Gap at charge neutrality of a Dirac cone in an oblique superlattice with plane group p2

In the infinite plane, H = σ·p + U + mσz with p = −i∇ and

U = 0.1 C₂
m = 0.2 + 0.2 C₁
C₁ = cos x
C₂ = cos(x − y)

The coordinates are the phases of the reciprocal basis vectors b₁ and b₂, the second anticlockwise of the first, and energies are in units of ħ|b₁| times the cone's velocity. Reciprocal vectors G = (h, j) have integer entries, and |G|² = h² + 0.5hj + 1.5j². Number the bands in order as …, −1, 1, …, continuing from the bare cones. Bound Δ = min E₁(k) − max E₋₁(k). Γ is the point k = 0.

Bounds, including those on ‖W‖ and |k| below, are rounded outwards (lower ones down, upper ones up). Percentages and bounds on Δ come from the printed numbers.

Term-by-term estimates bound the two entries of W = U + mσz: −0.1 ≤ 0.2 + 0.2 C₁ + 0.1 C₂ ≤ 0.5 and −0.5 ≤ −0.2 − 0.2 C₁ + 0.1 C₂ ≤ 0.1. So ‖W‖ ≤ 0.5.

H has no lowest level, so a truncated matrix A gives no bound by itself. In the window |E| < 0.81, and for |k| ≤ 0.723, an omitted wave keeps a margin d = |G| − 0.723 − 0.5 − 0.81. If every d is positive, the omitted block of H − E has an inverse between ±1/d, even while W is being switched on. So by the Schur complement, with N states kept, bands −1 and 1 lie between levels N/2 and N/2 + 1 of A − R and the same levels of A + R, where R = Σ W|p⟩⟨p|W/d over the omitted states. A bound counts only if it falls inside the window. Where a coarse search puts the edges:

states | least d | E₋₁ at (0, 0), in A | certified | E₁ at (0, 0), in A | certified
18 | (√4 − 0.723) − 1.31 ≈ −0.03 | −0.1912 | no bound | 0.1912 | no bound
46 | (√9 − 0.723) − 1.31 ≈ 0.97 | −0.19130 | [−0.19131, −0.19130] | 0.19130 | [0.19130, 0.19131]

In A, E₋₁ is too high with 18 states, and E₁ is too low with 18 states. The lattice's symmetries, with the spin turned to match, leave 1/2 of the zone, a polygon with corners (3/23, −12/23), (−3/23, 12/23), (14/23, −10/23), (9/23, 10/23) and (9/23, −13/23).

k | bare cones | E₋₁ | E₁
(0, 0) | 0, 0 | [−0.192, −0.191] | [0.191, 0.192]
(1/2, 0) | −0.50, 0.50 | [−0.441, −0.440] | [0.440, 0.441]
(0, 1/2) | −0.61, 0.61 | [−0.635, −0.634] | [0.634, 0.635]
(1/2, −1/2) | −0.71, 0.71 | [−0.705, −0.704] | [0.704, 0.705]
(3/23, −12/23) | −0.63, 0.63 | [−0.645, −0.644] | [0.644, 0.645]
(14/23, −10/23) | −0.72, 0.72 | [−0.681, −0.680] | [0.680, 0.681]

A is affine in k. On a triangle, the top Ritz value of A + R in the centre's states up to band −1 is convex, and so greatest at a corner. Six triangles give E₋₁ ≤ −0.129:

corners | top Ritz value there
(−3/46, 6/23), (−3/23, 12/23), (9/46, 5/23) | −0.358, −0.629, −0.351
(0, 0), (−3/46, 6/23), (9/46, 5/23) | −0.129, −0.341, −0.369
(3/23, −12/23), (0, 0), (9/23, 10/23) | −0.231, −0.144, −0.330
(3/23, −12/23), (14/23, −10/23), (9/23, −13/23) | −0.607, −0.649, −0.679
(3/23, −12/23), (14/23, −10/23), (9/23, 10/23) | −0.389, −0.614, −0.135
(9/46, 5/23), (−3/23, 12/23), (9/23, 10/23) | −0.382, −0.584, −0.653

For E₁, add to A − R a large multiple of the projector on the centre's states up to band −1. By its rank, the least eigenvalue is still at most the level that bounds E₁. That is concave, and so least at a corner. Six triangles give E₁ ≥ 0.128:

corners | least eigenvalue there
(−3/46, 6/23), (−3/23, 12/23), (9/46, 5/23) | 0.358, 0.629, 0.351
(0, 0), (−3/46, 6/23), (9/46, 5/23) | 0.129, 0.340, 0.369
(3/23, −12/23), (0, 0), (9/23, 10/23) | 0.226, 0.144, 0.324
(3/23, −12/23), (14/23, −10/23), (9/23, −13/23) | 0.606, 0.649, 0.679
(3/23, −12/23), (14/23, −10/23), (9/23, 10/23) | 0.385, 0.612, 0.128
(9/46, 5/23), (−3/23, 12/23), (9/23, 10/23) | 0.382, 0.582, 0.652

Conversely, E₋₁ ≥ −0.1913023 at Γ and E₁ ≤ 0.1913023 there too, so Δ ≤ 0.3826046. The slack is the distance to that, as a share of its size. Now bisect the worst cell repeatedly, each half keeping its parent's bound if that is better.

triangles | max E₋₁ ≤ | min E₁ ≥ | Δ ≥ | slack | time
6 + 6 | −0.129 | 0.128 | 0.257 | 33% | 61 ms
24 + 24 | −0.182 | 0.182 | 0.364 | 4.9% | 0.3 s
100 + 100 | −0.1913008 | 0.1913008 | 0.3826016 | 0.00078% | 1.4 s

So 0.3826016 ≤ Δ ≤ 0.3826046. Discarding the cells whose bounds rule them out puts the maximum within 0.0015 of Γ and the minimum within 0.0015 of Γ, up to symmetry.